Cutting [5]helicene into fragments: lower bounds in the Hubbard model

The molecule is C₂₂H₁₄, with the SMILES c1ccc2c(c1)ccc1ccc3ccc4ccccc4c3c12. Its 22 carbons, numbered in that order, have one π orbital each, and the 26 bonds are 1–2–3–4–5–6, 7–8–…–22, 1–6, 4–22, 5–7, 9–22, 12–21 and 15–20. The Hamiltonian is H = −t Σ hᵢⱼ + U Σ nᵢ↑nᵢ↓, where hᵢⱼ = Σσ (c†ᵢσ cⱼσ + h.c.) hops along a bond. Here t = 1 and U = 4, so energies are in units of t.

We bound E₀, the lowest energy of this finite lattice model with 22 π electrons, using interacting pieces of at most six atoms.

Bounds are rounded outwards (lower ones down, upper ones up), unless marked “about”. Gaps and percentages come from the printed numbers.

From above, the best determinant found, which breaks spin symmetry with |n↑ − n↓| up to 0.77, gives −11.975 and a matrix-product state of bond dimension 300 gives E₀ ≤ −14.628, with a hopping energy of −25.1. For a lower bound, put xᵢ = nᵢ − 1 and qᵢ = xᵢ²/2. Since Σxᵢ = 0, the on-site terms equal 4Σqᵢ. If H is cut into pieces, E₀ is at least the sum of their lowest eigenvalues, each taken over all electron numbers N and spins S (Anderson's bound).

Start with the stars (an atom and its neighbours). Each term is shared equally among those of the 22 pieces that contain it. Like pieces share a row.

piece | how many | N, S | energy ≥
−(1/2)(h₁₂ + h₂₃) + (4/3)(q₁ + q₂ + q₃) | 4 | 3, 1/2 | −0.7932
−(1/2)(h₁₆ + h₅₆) + (4/3)(q₁ + q₆) + q₅ | 10 | 3, 1/2 | −0.8247
−(1/2)(h₃₄ + h₄₅ + h₄,₂₂) + (4/3)q₃ + q₄ + q₅ + q₂₂ | 2 | 4, 1 | −1.1430
−(1/2)(h₄₅ + h₅₆ + h₅₇) + q₄ + q₅ + (4/3)(q₆ + q₇) | 4 | 4, 1 | −1.1152
−(1/2)(h₄,₂₂ + h₉,₂₂ + h₂₁,₂₂) + q₄ + q₉ + q₂₁ + q₂₂ | 2 | 4, 1 | −1.1701

So E₀ ≥ −4×0.7932 − 10×0.8247 − 2×1.1430 − 4×1.1152 − 2×1.1701 = −20.5068. The pieces' ground states disagree: ⟨h₃₄⟩ is 0.99 in {3, 4, 5, 22} but 1.32 in {2, 3, 4} (the symmetry-averaged trial state has 0.93), and ⟨q₂₁⟩ is 0.089 in {4, 9, 21, 22} but 0.187 in {12, 20, 21, 22} (the trial state has 0.134). Moving a little of a term to the piece where it contributes the higher energy raises the sum.

The next table tunes the shares, then adds a free-electron piece that spans the whole graph (its minimum is −Σ|one-electron levels|), and then lets overlapping pieces trade terms Sᵢ·Sⱼ, xᵢxⱼ and longer hops that cancel in the sum.

pieces | how many | atoms in each | equal | tuned | free piece | trades | gap/hopping energy | seconds
bonds | 26 | 2 | −34.55 | −34.47 | −25.80 | −25.80 | 45% | 3.4
stars | 22 | 3–4 | −20.51 | −17.89 | −17.89 | −17.83 | 13% | 4.3
connected triples | 38 | 3 | −22.75 | −20.73 | −20.10 | −20.08 | 22% | 8.9
hexagons | 5 | 6 | −18.88 | −18.84 | −18.29 | −18.19 | 14% | 6.7
connected sets of four | 65 | 4 | −22.56 | −17.49 | −17.49 | −16.84 | 8.8% | 43
bonds with all their neighbours | 26 | 4–6 | −20.09 | −17.06 | −17.06 | −16.33 | 6.8% | 50

For the bonds with all their neighbours, the three steps remove 55%, 0% and 13% of the equal shares' gap. The stars end above the hexagons, although the latter have up to six atoms. Without the free piece, the tuned bonds do worse than simply dropping U, which gives about −30.94.

Here is a whole certificate on the bonds with all their neighbours, with the shares from the column “tuned” rounded. Seven pieces are left with no terms. Copies are images under the twofold symmetry of H. A piece's slack is its mean in the symmetry-averaged trial state less its bound.

piece | copies | N, S | energy ≥ | slack
−0.5h₁₂ − 0.8h₂₃ − 0.2h₃₄ + 0.6q₁ + 3.05q₂ + 2.25q₃ − 0.2q₄ | 2 | 3, 1/2 or 5, 1/2 | −1.074 | 0.129
−0.5h₁₂ − 0.85h₁₆ − 0.25h₅₆ + 3.25q₁ + 0.7q₂ − 0.2q₅ + 2.6q₆ | 2 | 4, 0 | −1.100 | 0.123
−0.15(h₁₆ + h₅₇) − 0.1h₄₅ − 0.25h₅₆ + 0.15q₁ + 0.95(q₅ + q₆) + 0.1q₇ | 2 | 5, 1/2 | −0.425 | 0.067
−0.2(h₂₃ + h₄₅ + h₄,₂₂) − 0.4h₃₄ + 0.25q₂ + 1.45q₃ + 1.55q₄ + 0.05(q₅ + q₂₂) | 2 | 5, 1/2 | −0.633 | 0.097
−0.05(h₃₄ + h₄₅ + h₄,₂₂ + h₅₆ + h₅₇) + 0.25(q₄ + q₅) | 2 | tie, 4 to 8 electrons | −0.199 | 0.046
−0.35h₃₄ − 0.3(h₄₅ + h₉,₂₂ + h₂₁,₂₂) − 0.55h₄,₂₂ + 0.3q₃ + 2.45q₄ + 0.05q₂₁ + 2.35q₂₂ | 2 | 6, 0 | −1.117 | 0.203
−0.35h₄₅ − 0.45h₅₆ − 0.8h₅₇ − 0.5h₇₈ − 0.1q₄ + 2.95q₅ + 0.45q₆ + 3.25q₇ + 0.6q₈ | 2 | 4, 0 or 6, 0 | −1.349 | 0.192
−0.2(h₄,₂₂ + h₉,₂₂ + h₁₂,₂₁ + h₂₀,₂₁) − 0.4h₂₁,₂₂ + 0.05(q₄ + q₉ + q₁₂ + q₂₀) + 1.65(q₂₁ + q₂₂) | 1 | 6, 0 | −0.729 | 0.147
−0.5h₇₈ − 0.7h₈₉ − 0.3h₉,₁₀ − 0.25h₉,₂₂ + 0.65q₇ + 3.15q₈ + 2q₉ + 0.25q₁₀ − 0.05q₂₂ | 2 | 5, 1/2 | −1.149 | 0.162
−0.3h₈₉ − 0.7h₉,₁₀ − 0.25h₉,₂₂ − 0.5h₁₀,₁₁ + 0.25q₈ + 1.95q₉ + 3.1q₁₀ + 0.65q₁₁ − 0.05q₂₂ | 2 | 5, 1/2 | −1.162 | 0.166

So E₀ ≥ −2×1.074 − 2×1.100 − 2×0.425 − 2×0.633 − 2×0.199 − 2×1.117 − 2×1.349 − 0.729 − 2×1.149 − 2×1.162 = −17.145. The slacks of all copies add up to 2.517, which is this certificate's gap, and 16% of that lies in the piece on {3, 4, 5, 9, 21, 22} and its image. The best entry in the table of all the cuts gives −16.33 ≤ E₀ ≤ −14.628.